A donor with 41 nuclei, in a field

An electron spin 1/2 has H = 50 Sᶻ + Σ A S·I (model values, MHz) with 1 × ³¹P (I = 1/2, A = 40), 2 × ²⁹Si (I = 1/2, A = 30), 4 × ²⁹Si (I = 1/2, A = 8), 4 × ²⁹Si (I = 1/2, A = 5), 6 × ²⁹Si (I = 1/2, A = 3) and 24 × ²⁹Si (I = 1/2, A = 1). Bound the lowest energy E at M = Sᶻ + Σ Iᶻ = −13, 0 and 15.

Bounds are rounded outwards (lower ones down, upper ones up), and the pieces' minima and the coefficients in Hψ/ψ are rounded down. Gains and percentages come from the printed bounds.

A star of bonds has no sign problem, so by Perron–Frobenius each group's total spin K is maximal in the lowest state, K = (1/2, 1, 2, 2, 3, 12). Give each a piece A S·K + βSᶻ − μm, with m = Sᶻ + Kᶻ. These sum to H − μM if Σβ = 50 + 5μ, and then E ≥ μM + the sum of their minima. Their lower Breit–Rabi levels are −A/4 − μm − ½√(A²(K+½)² + 2Aβm + β²), or AK/2 ± β/2 − μm in the stretched states m = ±(K+½). With μ = 0, β = (31, 18, 1, 0, 0, 0) gives E ≥ −35.304 − 34.375 − 12.308 − 7.500 − 6.000 − 6.500 = −101.987 at every M.

Barta's bound is E ≥ min Hψ/ψ for any ψ > 0, with the off-diagonal elements made negative. View a group as 2K qubits with n up, and take ψ = Π zⁿ. To the diagonal energy, flip-flops add −Σ|A|z(2K − n)/2 with the electron up, and −Σ|A|n/(2z) with it down.

M = −13. The basis state Sᶻ = −1/2, Kᶻ = (1/2, 1, 2, −1, −3, −12) gives E ≤ −(50 + 40×1/2 + 30×1 + 8×2 − 5×1 − 3×3 − 1×12)/2 = −45. With μ = −1.2 the minima are:
  A = 40, β = 9.1, at m = 0: −10 − ½√(40² + 9.1²) ≥ −30.512
  A = 30, β = 3.6, at m = −1/2: −7.5 − 0.6 − ½√(45² − 108 + 3.6²) ≥ −30.066
  A = 8, β = 6.3, at m = 1/2: −2 + 0.6 − ½√(20² + 50.4 + 6.3²) ≥ −12.469
  A = 5, β = 5.5, at m = −1/2: −1.25 − 0.6 − ½√(12.5² − 27.5 + 5.5²) ≥ −8.155
  A = 3, β = 6.9, at m = −3/2: −0.75 − 1.8 − ½√(10.5² − 62.1 + 6.9²) ≥ −7.443
  A = 1, β = 12.6, at m = −23/2: −0.25 − 13.8 − ½√(12.5² − 289.8 + 12.6²) ≥ −16.561
So E ≥ −30.512 − 30.066 − 12.469 − 8.155 − 7.443 − 16.561 + 15.6 = −89.606. With z = (1.2, 1.2, 1.2, 0.51, 0.25, 0.072), Hψ/ψ is at least:
  electron up, Σn = 7: −110.914 + 44n₁ + 33n₂ + 8.8n₃ + 3.775n₄ + 1.875n₅ + 0.536n₆, least at (0, 0, 0, 0, 0, 7): −107.162
  electron down, Σn = 8: 23.5 − 36.667n₁ − 27.5n₂ − 7.334n₃ − 7.402n₄ − 7.5n₅ − 7.445n₆, least at (1, 2, 0, 0, 5, 0): −105.667
So E ≥ −107.162 by Barta. Diagonalizing 919 states certifies [−59.70, −59.69], with ⟨Kᶻ⟩ ≈ (0.27, 0.56, 0.47, −0.35, −2.02, −11.68).

M = 0. The basis state Sᶻ = −1/2, Kᶻ = (1/2, 1, 2, 2, 3, −8) gives E ≤ −(50 + 40×1/2 + 30×1 + 8×2 + 5×2 + 3×3 − 1×8)/2 = −63.5. With μ = −0.4 the minima are:
  A = 40, β = 22, at m = 0: −10 − ½√(40² + 22²) ≥ −32.826
  A = 30, β = 8, at m = 1/2: −7.5 + 0.2 − ½√(45² + 240 + 8²) ≥ −31.430
  A = 8, β = 2, at m = −1/2: −2 − 0.2 − ½√(20² − 16 + 2²) ≥ −12.049
  A = 5, β = 2, at m = −1/2: −1.25 − 0.2 − ½√(12.5² − 10 + 2²) ≥ −7.579
  A = 3, β = 3, at m = 1/2: −0.75 + 0.2 − ½√(10.5² + 9 + 3²) ≥ −6.213
  A = 1, β = 11, at m = −9/2: −0.25 − 1.8 − ½√(12.5² − 99 + 11²) ≥ −8.726
So E ≥ −32.826 − 31.430 − 12.049 − 7.579 − 6.213 − 8.726 = −98.823. With z = (1.3, 1.3, 1.3, 1.3, 1.3, 1.3), Hψ/ψ is at least:
  electron up, Σn = 20: −149.6 + 46n₁ + 34.5n₂ + 9.2n₃ + 5.75n₄ + 3.45n₅ + 1.15n₆, least at (0, 0, 0, 0, 0, 20): −126.6
  electron down, Σn = 21: 23.5 − 35.385n₁ − 26.539n₂ − 7.077n₃ − 4.424n₄ − 2.654n₅ − 0.885n₆, least at (1, 2, 4, 4, 6, 4): −130.431
So E ≥ −130.431 by Barta. Diagonalizing 2100 states certifies [−72.184, −72.183], with ⟨Kᶻ⟩ ≈ (0.45, 0.92, 1.86, 1.84, 2.63, −7.28).

M = 15. The basis state Sᶻ = −1/2, Kᶻ = (1/2, 1, 2, 2, 3, 7) gives E ≤ −(50 + 40×1/2 + 30×1 + 8×2 + 5×2 + 3×3 + 1×7)/2 = −71. With μ = 0 the minima are:
  A = 40, β = 31, at m = 0: −10 − ½√(40² + 31²) ≥ −35.304
  A = 30, β = 18, at m = 1/2: −7.5 − ½√(45² + 540 + 18²) ≥ −34.375
  A = 8, β = 1, at m = 3/2: −2 − ½√(20² + 24 + 1²) ≥ −12.308
  A = 5, β = 0, at m = −3/2: −1.25 − ½√(12.5² + 0²) ≥ −7.500
  A = 3, β = 0, at m = −5/2: −0.75 − ½√(10.5² + 0²) ≥ −6.000
  A = 1, β = 0, at m = −23/2: −0.25 − ½√(12.5² + 0²) ≥ −6.500
So E ≥ −35.304 − 34.375 − 12.308 − 7.500 − 6.000 − 6.500 = −101.987. With z = (1.8, 1.8, 2.5, 4.6, 8.4, 27), Hψ/ψ is at least:
  electron up, Σn = 35: −599.1 + 56n₁ + 42n₂ + 14n₃ + 14n₄ + 14.1n₅ + 14n₆, least at (0, 0, 4, 4, 3, 24): −108.8
  electron down, Σn = 36: 23.5 − 31.112n₁ − 23.334n₂ − 5.6n₃ − 3.044n₄ − 1.679n₅ − 0.519n₆, least at (1, 2, 4, 4, 6, 19): −108.791
So E ≥ −108.8 by Barta. Diagonalizing 448 states certifies [−78.629, −78.628], with ⟨Kᶻ⟩ ≈ (0.47, 0.96, 1.95, 1.95, 2.89, 7.23).

Each bound's distance from the upper end of E's enclosure, relative to that end's gain below the basis state. The last two bounds optimize a log ψ that is quadratic in the n's:
M | gain | pieces | Barta | quadratic, lower | quadratic, upper
−13 | 14.69 | 204% | 323% | −61.69 (14%) | −59.57 (0.82%)
0 | 8.683 | 307% | 671% | −75.26 (35%) | −72.095 (1.0%)
15 | 7.628 | 306% | 396% | −80.40 (23%) | −78.607 (0.28%)